Bound states of a waveguide link with two leads

· · A → · · ·
· ← B · · · ·
· · C · · · ·
D E F G · · ·
H · · I J K ·
L · · M · N O

A to O are unit squares. Each arrow continues its row or column to infinity. With hard walls, bound the eigenvalues λₙ of −∇² below the continuum.

Bounds are rounded outwards (lower ones down, upper ones up). Gaps and binding energies come from the printed numbers.

The leads are 1 wide, so the continuum's edge is π² = 9.869604. Hersch's method gives each shared border its own number p, and adds p∫ψ² over that border to the energy on one side and −p∫ψ² on the other, which changes nothing in total. Each piece then separates into intervals with these Robin coefficients at their ends (∞ at walls), and λ₁ is at least the lowest piece's level. The table gives each interval's two coefficients and its ground state, with rounded constants and coordinates measured within the piece, and adds up the exact levels, each rounded down.

piece | x ends: ground state | y ends: ground state | level ≥
A | (∞, 1.99): sin(2.29x) | (−0.7, ∞): sin(0.921(1−y)) | 5.22 + 0.84 = 6.06
B | (1.99, ∞): sin(2.29(1−x)) | (0.1, 0.7): cos(0.825y − 0.12) | 5.22 + 0.67 = 5.89
C | (∞, ∞): sin(πx) | (−1.9, −0.1): cosh(1.98(1−y) − 0.051) | 9.86 − 3.93 = 5.93
D | (∞, −0.7): sin(0.921x) | (2, ∞): sin(2.29(1−y)) | 0.84 + 5.23 = 6.07
E | (0.7, −1.9): cosh(1.94x + 0.38) | (∞, ∞): sin(πy) | −3.76 + 9.86 = 6.10
F | (1.9, −0.2): sin(0.908x + 0.45) | (∞, 1.9): sin(2.27y) | 0.82 + 5.14 = 5.96
G | (0.2, ∞): sin(1.69(1−x)) | (0.3, ∞): sin(1.74(1−y)) | 2.85 + 3.03 = 5.88
H | (∞, ∞): sin(πx) | (2, −2): exp(2y) | 9.86 − 4.00 = 5.86
I | (∞, 1.9): sin(2.27x) | (2, −0.3): sin(0.831y + 0.39) | 5.14 + 0.68 = 5.82
J | (−1.9, 0.1): cosh(1.97(1−x) + 0.051) | (∞, ∞): sin(πy) | −3.88 + 9.86 = 5.98
K | (−0.1, ∞): sin(1.50(1−x)) | (0.7, ∞): sin(1.92(1−y)) | 2.26 + 3.68 = 5.94
L | (∞, ∞): sin(πx) | (∞, −2): sinh(1.92y) | 9.86 − 3.67 = 6.19
M | (∞, ∞): sin(πx) | (∞, −2): sinh(1.92y) | 9.86 − 3.67 = 6.19
N | (∞, 2): sin(2.29x) | (∞, −0.7): sin(0.921y) | 5.23 + 0.84 = 6.07
O | (−2, ∞): sinh(1.92(1−x)) | (∞, ∞): sin(πy) | −3.67 + 9.86 = 6.19

The leads at A and B, with p = −1.99, have π² − 1.99² ≥ 5.90. So λ₁ ≥ 5.82.

Cutting off a lead 1.5 widths down with a Robin wall of coefficient κ leaves a tail that costs at least its threshold minus κ². So λₙ is at least the smaller of that and the cut region's n-th level, which finite elements bound by Lehmann–Goerisch. The same functions, with tails that decay at the rate κ, give upper bounds. Binding is the edge minus the upper bound.

n | κ | lower | upper | binding/edge | gap/binding
1 | 1.621 | 7.23982 | 7.23995 | 26.6% | 0.0049%
2 | 1.483 | 7.66868 | 7.66884 | 22.3% | 0.0073%
3 | 1.258 | 8.28531 | 8.28550 | 16.1% | 0.012%
4 | 1.035 | 8.79658 | 8.79685 | 10.9% | 0.025%
5 | 0.6817 | 9.40427 | 9.40471 | 4.71% | 0.095%

Neumann cuts at the arrows' tails leave level 6 at or above 9.891, so exactly five levels lie below the edge. The maps give the trial probabilities in percent (uncertified), with the sign of ψ, or ± where both signs matter.

n = 1, with 2% in the leads:
 ·  ·  2  ·  ·  ·  ·
 ·  ·  7  ·  ·  ·  ·
 ·  ·  9  ·  ·  ·  ·
<1  3 28 19  ·  ·  ·
<1  ·  · 22  5  1  ·
<1  ·  ·  2  · <1 <1

n = 2, with 15% in the leads:
  ·   · +17   ·   ·   ·   ·
  ·   · +44   ·   ·   ·   ·
  ·   ·  +5   ·   ·   ·   ·
 <1  <1  <1  −4   ·   ·   ·
 <1   ·   · −10  −3  −1   ·
 <1   ·   ·  −1   ·  <1  <1

n = 3, with 2% in the leads:
  ·   ·  −3   ·   ·   ·   ·
  ·   ·  −4   ·   ·   ·   ·
  ·   ·  +5   ·   ·   ·   ·
 +2  +7 +25  ±2   ·   ·   ·
 +1   ·   · −16 −11 −11   ·
 <1   ·   ·  −3   ·  −7  −1

n = 4, with under 1% in the leads:
  ·   ·  −1   ·   ·   ·   ·
  ·   ·  <1   ·   ·   ·   ·
  ·   ·  +1   ·   ·   ·   ·
 +2  +3  +4  −2   ·   ·   ·
 +1   ·   · −11  ±4 +29   ·
 <1   ·   ·  −2   · +33  +7

n = 5, with under 1% in the leads:
  ·   ·  +1   ·   ·   ·   ·
  ·   ·  <1   ·   ·   ·   ·
  ·   ·  −2   ·   ·   ·   ·
+47 +13  −4  −1   ·   ·   ·
+24   ·   ·  +2  +1  <1   ·
 +3   ·   ·  +1   ·  −1  <1